A four-state model of the C1–C2 spin correlation in the pentadienyl cation, bounded by hand

The pentadienyl cation, C₅H₇⁺, is the planar all-trans zigzag CH₂–CH–CH–CH–CH₂, numbered 1 to 5 in that order. Its chain bonds lie in the yz plane at ±30° to +y, with the even atoms towards +z, and all its angles are 120°. Its bonds, and their symmetric copies, are C1–C2 = 1.37, C2–C3 = 1.42 and C–H = 1.09 Å. Take the Coulomb Hamiltonian Ĥ of 4 π electrons (32 more are frozen) in 5 orbitals: π₁² π₂² of Hartree–Fock (RHF) in cc-pVDZ, and the 3 virtual π combinations closest to the STO-3G space. A is the C1–C2 spin correlation, the scalar product of the π spins on the two atoms, averaged over its C₂v images. Atomic orbitals are the valence STO-3G functions, projected on the active orbitals and Löwdin-orthogonalized.

Keep only the RHF determinant Φ and the normalized parts π₂² → π₃² of ĤΦ, π₁ → π₃ of AΦ and π₁² → π₃² of ĤΦ. In that order, rounding defines a finite model. With rows separated by semicolons, the energy above Φ's, in 0.01 Eh, is
H = [0, 6, 0, 7; 6, 51, 9, 11; 0, 9, 36, −2; 7, 11, −2, 66],
and A = −0.2513 + 0.01B, with
B = [0, 0, 12, 0; 0, 21, −7, −6; 12, −7, 4, 7; 0, −6, 7, 16].
Enclose ⟨B⟩ in the lowest eigenvector ψ of H, whose eigenvalue is E₀. Bounds are rounded outwards.

The bounds on s² and 2sΔ, and the second proof's energy U, are rounded up before they are used. Widths and the percentage come from the printed numbers.

Without its first row and column, H has Gershgorin discs that start at 51 − 9 − 11 = 31, 36 − 9 − 2 = 25 and 66 − 11 − 2 = 53. By interlacing, its second eigenvalue is at least β = 25. The discs of B give −22 ≤ B ≤ 34. A trial vector with mean energy U and variance σ² is within an angle of ψ whose sine s obeys s² ≤ σ²/(σ² + (β − U)²). If B has mean b and variance Δ² in it, splitting ψ along and across it gives b − 2sΔ − s²(b + 22) ≤ ⟨B⟩ ≤ b + 2sΔ + s²(34 − b).

Φ itself has U = b = 0, σ² = 6² + 7² = 85 and Δ² = 12² = 144. So s² ≤ 85/(85 + 25²) ≈ 0.120, 2sΔ ≤ 8.32, and ⟨B⟩ lies in [−11, 13].

First-order perturbation theory gives (1, −6/51, 0/36, −7/66), and 20 times that rounds to v = (20, −2, 0, −2). Then v·v = 408, Hv = (−26, −4, −14, −14) and Bv = (0, −30, 240, −20), so U = −484/408 ≈ −1.18627, σ² = 1084/408 − U² ≈ 1.2496, b = 100/408 ≈ 0.245 and Δ² = 58900/408 − b² ≈ 144.3. So s² ≤ 1.2496/(1.2496 + 26.186²) ≈ 0.00182, 2sΔ ≤ 1.03, and ⟨B⟩ lies in [−0.9, 1.4].

Correcting each entry but the first by its residual over H_ii − U gives (20, −2 + 6.4/52.2, 14/37.2, −2 + 16.4/67.2), and 5 times that rounds to v = (100, −9, 2, −9). Then v·v = 10166, Hv = (−117, 60, 9, 3) and Bv = (24, −149, 1208, −76), so U = −12249/10166 ≈ −1.204899, σ² = 17379/10166 − U² ≈ 0.25774, b = 6841/10166 ≈ 0.673 and Δ² = 1487817/10166 − b² ≈ 145.9. So s² ≤ 0.25774/(0.25774 + 26.205²) ≈ 0.000376, 2sΔ ≤ 0.469, and ⟨B⟩ lies in [0.19, 1.16].

A second proof needs no gap. If H + λB − L is positive, its mean in ψ gives λ⟨B⟩ ≥ L − E₀ ≥ L − U, with U = −1.2048 from the last v. Each L is just under the lowest eigenvalue of H + λB, found numerically, at the best of 12 round λ of each sign. For λ = 0.05 and L = −1.1864 that matrix is [1.1864, 6, 0.6, 7; 6, 53.2364, 8.65, 10.7; 0.6, 8.65, 37.3864, −1.65; 7, 10.7, −1.65, 67.9864]. Eliminating from the last row up, exactly but shown rounded, leaves [0.46567, 4.89831, 0.76989; 4.89831, 51.55239, 8.90968; 0.76989, 8.90968, 37.34636], then [0.4498, 4.71464; 4.71464, 49.42681], and finally 0.4498 − 4.71464²/49.42681 ≈ 8×10⁻⁵. All pivots are positive, so ⟨B⟩ ≥ (−1.1864 + 1.2048)/0.05 = 0.368.

For λ = −0.05 and L = −1.2553 that matrix is [1.2553, 6, −0.6, 7; 6, 51.2053, 9.35, 11.3; −0.6, 9.35, 37.0553, −2.35; 7, 11.3, −2.35, 66.4553]. Eliminating from the last row up, exactly but shown rounded, leaves [0.51796, 4.80973, −0.35247; 4.80973, 49.28386, 9.74959; −0.35247, 9.74959, 36.9722], then [0.5146, 4.90267; 4.90267, 46.71288], and finally 0.5146 − 4.90267²/46.71288 ≈ 5×10⁻⁵. All pivots are positive, so ⟨B⟩ ≤ (−1.2553 + 1.2048)/(−0.05) = 1.01.

The second proof's interval is 1.5 times narrower than the first proof's best. Together they put ⟨B⟩ in [0.368, 1.01], and this model's ⟨A⟩ in [−0.24762, −0.2412]. Diagonalization (uncertified) gives E₀ = −1.2100, a second eigenvalue of 30.5 against β = 25, and ⟨B⟩ = 0.687, of whose size the width is 93%. With all ¹A₁ states of these orbitals, ⟨A⟩ would be −0.330; the bounds cover neither the truncation nor the rounding.